A particle in a decomino

· · · A ·
B C D E F
G H I · ·
J · · · ·

A to J are unit squares. Bound the lowest eigenvalue λ of the continuum −∇² in the lettered region, with ψ = 0 on its walls. Which shared edges matter most to the lower bound?

Bounds are rounded outwards (lower ones down, upper ones up). Gaps, losses and percentages come from the printed bounds.

Enlarging the region lowers λ, so the enclosing 5×4 box gives λ ≥ π²(1/25 + 1/16) ≥ 1.011. Rounding it into a disc of the same area 10 also lowers it (Faber–Krahn), so λ ≥ 2.4048²π/10 ≥ 1.816. Along a wall-to-wall chord of length ℓ, the kinetic energy is at least π²/ℓ² per unit probability. Summed over the axis-parallel chords through a point, 1/ℓ² is 1/25 + 1/9 = 34/225 in B; 1/9 + 1/9 = 2/9 in G; 1/25 + 1/4 = 29/100 in C, D and E; 1/9 + 1/4 = 13/36 in H and I; 1/25 + 1 = 26/25 in F; 1/9 + 1 = 10/9 in J; and no less in A. So λ ≥ 34π²/225 ≥ 1.491.

The inscribed 3×2 rectangle BCDGHI gives λ ≤ 13π²/36 ≤ 3.565. A better trial state mixes the normalized ground states of three rectangles, each extended by zero: u₁ on BCDGHI (3×2, level 3.565), u₂ on BCDEF (5×1, level 10.27) and u₃ on BGJ (1×3, level 10.97). Where they overlap, (∫uᵢuⱼ, ∫∇uᵢ·∇uⱼ) is (0.439, 1.26) for u₁u₂; (0.290, 0.637) for u₁u₃; (0.0624, 0.0931) for u₂u₃. These are rounded to the safe side, and ψ = 50u₁ + 2u₂ + 3u₃ has ∫ψ² ≥ 2688.5488 and ∫|∇ψ|² ≤ 9496.5272, so λ ≤ 3.533.

Hersch's method gives each shared edge its own number p, and adds p∫ψ² over that edge to the energy on one side and −p∫ψ² on the other, which changes nothing in total. Each square then separates into intervals with these Robin coefficients at their ends (∞ at walls), and λ is at least the lowest square's level. The table gives each interval's two coefficients and its ground state, with rounded constants and coordinates measured within the square, and adds up the exact levels, each rounded down.

square | x ends: ground state | y ends: ground state | level ≥
A | (∞, ∞): sin(πx) | (−2.59, ∞): sinh(2.56(1−y)) | 9.86 − 6.55 = 3.31
B | (∞, −0.62): sin(1.03x) | (−0.1, ∞): sin(1.50(1−y)) | 1.05 + 2.26 = 3.31
C | (0.62, 0.48): cos(1.00x − 0.55) | (−0.08, ∞): sin(1.52(1−y)) | 1.00 + 2.30 = 3.30
D | (−0.48, 1.59): sin(0.502(1−x) + 0.31) | (0.32, ∞): sin(1.75(1−y)) | 0.25 + 3.06 = 3.31
E | (−1.59, 2.59): sinh(1.55(1−x) + 0.69) | (∞, 2.59): sin(2.40y) | −2.42 + 5.73 = 3.31
F | (−2.59, ∞): sinh(2.56(1−x)) | (∞, ∞): sin(πy) | −6.55 + 9.86 = 3.31
G | (∞, −0.3): sin(1.35x) | (2.59, 0.1): sin(1.21y + 0.44) | 1.82 + 1.47 = 3.29
H | (0.3, 0.43): cos(0.827x − 0.35) | (∞, 0.08): sin(1.62y) | 0.68 + 2.62 = 3.30
I | (−0.43, ∞): sin(1.24(1−x)) | (∞, −0.32): sin(1.34y) | 1.52 + 1.78 = 3.30
J | (∞, ∞): sin(πx) | (∞, −2.59): sinh(2.56y) | 9.86 − 6.55 = 3.31

Hence λ ≥ 3.29, set by G. Subdividing tightens this. Each row below uses the optimal p on its grid for the lower bound, and Rayleigh–Ritz with piecewise biquadratic functions for the upper one. Graded parts grow as 1:3:5:… from both ends.

parts per side | numbers p | functions | lower | upper | gap/upper | time
1 | 11 | 23 | 3.31 | 3.47 | 4.6% | 7 ms
2 equal | 62 | 125 | 3.361 | 3.429 | 2.0% | 10 ms
4 equal | 284 | 569 | 3.391 | 3.423 | 0.93% | 30 ms
8 equal | 1208 | 2417 | 3.406 | 3.421 | 0.44% | 0.1 s
8 graded | 1208 | 2417 | 3.4125 | 3.4190 | 0.19% | 0.1 s
16 graded | 4976 | 9953 | 3.4168 | 3.4188 | 0.059% | 0.5 s

The certificate's 3.29 closes 92% of the gap between Faber–Krahn's 1.816 and the upper bound 3.4188.

The undivided squares give 3.310 with optimal p. Here one edge at a time is held at p = 0, a plain Neumann cut, and the others are re-optimized.

edge | size of its best p | λ ≥ | loss
G–J | 2.59 | 3.087 | 0.223
D–E | 1.59 | 3.174 | 0.136
B–C | 0.62 | 3.206 | 0.104
A–E | 2.59 | 3.223 | 0.087
C–D | 0.49 | 3.233 | 0.077
H–I | 0.43 | 3.247 | 0.063
G–H | 0.30 | 3.270 | 0.040
D–I | 0.32 | 3.272 | 0.038
E–F | 2.59 | 3.303 | 0.007
C–H | 0.08 | 3.303 | 0.007
B–G | 0.10 | 3.308 | 0.002